Building a superpotential for a harmonic trap with a Gaussian dimple, one function at a time

In the continuum in three dimensions, H = −½∇² + V(r) (ħ = 1, unit mass), with V(r) = r²/2 − 5e^(−8r²). Bound the lowest level E with ℓ = 3 and with ℓ = 6 by factorizing H. Errors are relative to the kinetic energy.

Bounds are rounded outwards (lower ones down, upper ones up). Errors come from the printed numbers, unless stated otherwise.

For ℓ = 3 and any φ(r), let A = d/dr − 4/r + φ. On reduced radial functions H = ½A†A + L, where L = V + ½(φ′ + 8φ/r − φ²), so E ≥ inf L (Barta), as A†A ≥ 0. If the solution of Au = 0 has a finite norm and energy, it gives the upper bound ⟨L⟩. Maximizing inf L is a convex problem. Of 33 candidate terms, each step adds the one that does best and can be rounded and proved in interval arithmetic, with near ties going to the shorter formula. A few of the others, picked by rank, are compared with it, using unrounded and uncertified optima. The tables give each step's bounds, L at a few radii, and the time to round and prove the lower bound. Errors are measured from the middle of the node count's interval.

1. Alone, √r leaves an error of 12%. Using √(0.5 + r) instead would make it 1.2 times as large, and using r/√(1 + r²) instead would make it 1.6 times as large. With φ = 1.4√r, L = 5.95/√r − 0.98r + 0.5r² − 5e^(−8r²) ≥ 4.24, tightest at r ≈ 2.0. Here u = r⁴ exp(−14r^(3/2)/15).
2. Adding r/√(1 + r²) removes 94% of the error. That gain would be 93% as large with r e^(−0.25r²), under 1% with a constant and under 1% with 1/r. With φ = 3.7√r − 3.6024r/√(1 + r²), L = 15.725/√r − 6.845r + 0.5r² − 16.2108/√(1 + r²) + 13.32888r^(3/2)/√(1 + r²) − 6.48864288r²/(1 + r²) + 1.8012r²/(1 + r²)^(3/2) − 5e^(−8r²) ≥ 4.485, tightest at r ≈ 1.6 and 2.7. Here u = r⁴ exp(3.6024√(1 + r²) − 37r^(3/2)/15).
3. Adding r removes 74% of the error. That gain would be 52% as large with r e^(−0.25r²), under 1% with 1/(2 + r) and under 1% with 1/r. With φ = 1.05√r − 1.019r/√(1 + r²) + 0.7148r, L = 4.4625/√r + 3.2166 − 0.55125r − 0.75054r^(3/2) + 0.24453048r² − 4.5855/√(1 + r²) + 1.06995r^(3/2)/√(1 + r²) + 0.7283812r²/√(1 + r²) − 0.5191805r²/(1 + r²) + 0.5095r²/(1 + r²)^(3/2) − 5e^(−8r²) ≥ 4.4959, tightest at r ≈ 1.6 and 2.6.
4. Adding r e^(−4r²) removes 77% of the error. That gain would be 19% as large with r/(4 + r²). With φ = 0.25√r − 0.24r/√(1 + r²) + 0.931r + 0.722r e^(−4r²), φ′ = 0.125/√r − 0.24/(1 + r²)^(3/2) + 0.931 + 0.722(1 − 8r²)e^(−4r²) and L ≥ 4.49886, tightest at r ≈ 1.3 and 2.4.

A validated node count gives 4.49974281 < E < 4.49974282, with a kinetic energy near 2.25.
step | lower | error | upper | error | L(0.9) | L(1.6) | L(2) | L(2.6) | L(3) | time
1 | 4.24 | 12% | 4.553 | 2.4% | 5.79 | 4.42 | 4.25 | 4.52 | 5.00 | 10 ms
2 | 4.485 | 0.66% | 4.50031 | 0.025% | 4.917 | 4.486 | 4.493 | 4.486 | 4.492 | 50 ms
3 | 4.4959 | 0.17% | 4.499777 | 0.0015% | 4.620 | 4.4960 | 4.4974 | 4.4961 | 4.4989 | 80 ms
4 | 4.49886 | 0.039% | 4.4997490 | 0.00027% | 4.5378 | 4.49891 | 4.49896 | 4.49902 | 4.50057 | 0.1 s

Refitting without one term multiplies the final unrounded error by 2.8 (√r), 2.6 (r/√(1 + r²)), 16 (r) and 4.4 (r e^(−4r²)). At step 3 the dual optimum (uncertified), the lowest-energy distribution that these terms can't rule out, puts probabilities 0.0017, 0.5695 and 0.4288 at r ≈ 0.312, 1.64 and 2.63. Its ⟨r⟩ ≈ 2.06 and ⟨V⟩ ≈ 2.25 compare with the true 2.06 and 2.25.

For ℓ = 6, L = V + ½(φ′ + 14φ/r − φ²).

1. Alone, √r leaves an error of 6.9%. Using r e^(−0.2r) instead would make it 1.1 times as large, and using √(0.5 + r) instead would make it 1.2 times as large. With φ = 1.6√r, L = 11.6/√r − 1.28r + 0.5r² − 5e^(−8r²) ≥ 7.24, tightest at r ≈ 2.6. Here u = r⁷ exp(−16r^(3/2)/15).
2. Adding r e^(−0.5r) removes 97% of the error. That gain would be 99.9% as large with r/(4 + r²). With φ = 2.59√r − 2.213r e^(−0.5r), L = 18.7775/√r − 3.35405r + 0.5r² − 16.5975e^(−0.5r) + 0.55325r e^(−0.5r) + 5.73167r^(3/2) e^(−0.5r) − 2.4486845r²e^(−r) − 5e^(−8r²) ≥ 7.4909, tightest at r ≈ 2.4 and 3.5. Here u = r⁷ exp(−259r^(3/2)/150 − 8.852e^(−0.5r) − 4.426r e^(−0.5r)).
3. Adding r removes 80% of the error. That gain would be 74% as large with r e^(−2r). With φ = 0.52√r − 0.445r e^(−0.5r) + 0.79937r, L = 3.77/√r + 5.995275 − 0.1352r − 0.4156724r^(3/2) + 0.18050380155r² − 3.3375e^(−0.5r) + 0.11125r e^(−0.5r) + 0.2314r^(3/2) e^(−0.5r) + 0.35571965r²e^(−0.5r) − 0.0990125r²e^(−r) − 5e^(−8r²) ≥ 7.4982, tightest at r ≈ 2.4 and 3.5.

A validated node count gives 7.49999965 < E < 7.49999966, with a kinetic energy near 3.75.
step | lower | error | upper | error | L(2) | L(2.2) | L(2.7) | L(3.2) | L(4) | time
1 | 7.24 | 6.9% | 7.554 | 1.4% | 7.64 | 7.42 | 7.25 | 7.51 | 8.68 | 9 ms
2 | 7.4909 | 0.24% | 7.50023 | 0.0061% | 7.5091 | 7.4937 | 7.4937 | 7.4926 | 7.5138 | 30 ms
3 | 7.4982 | 0.048% | 7.5000081 | 0.00023% | 7.5017 | 7.4987 | 7.4989 | 7.4986 | 7.5025 | 40 ms

At step 3 the dual optimum (uncertified), the lowest-energy distribution that these terms can't rule out, puts probabilities 0.0006, 0.7181 and 0.2813 at r ≈ 0.268, 2.38 and 3.49. Its ⟨r⟩ ≈ 2.69 and ⟨V⟩ ≈ 3.75 compare with the true 2.69 and 3.75.

These factorizations alone put the excitation energy between 2.9984 and 3.0012.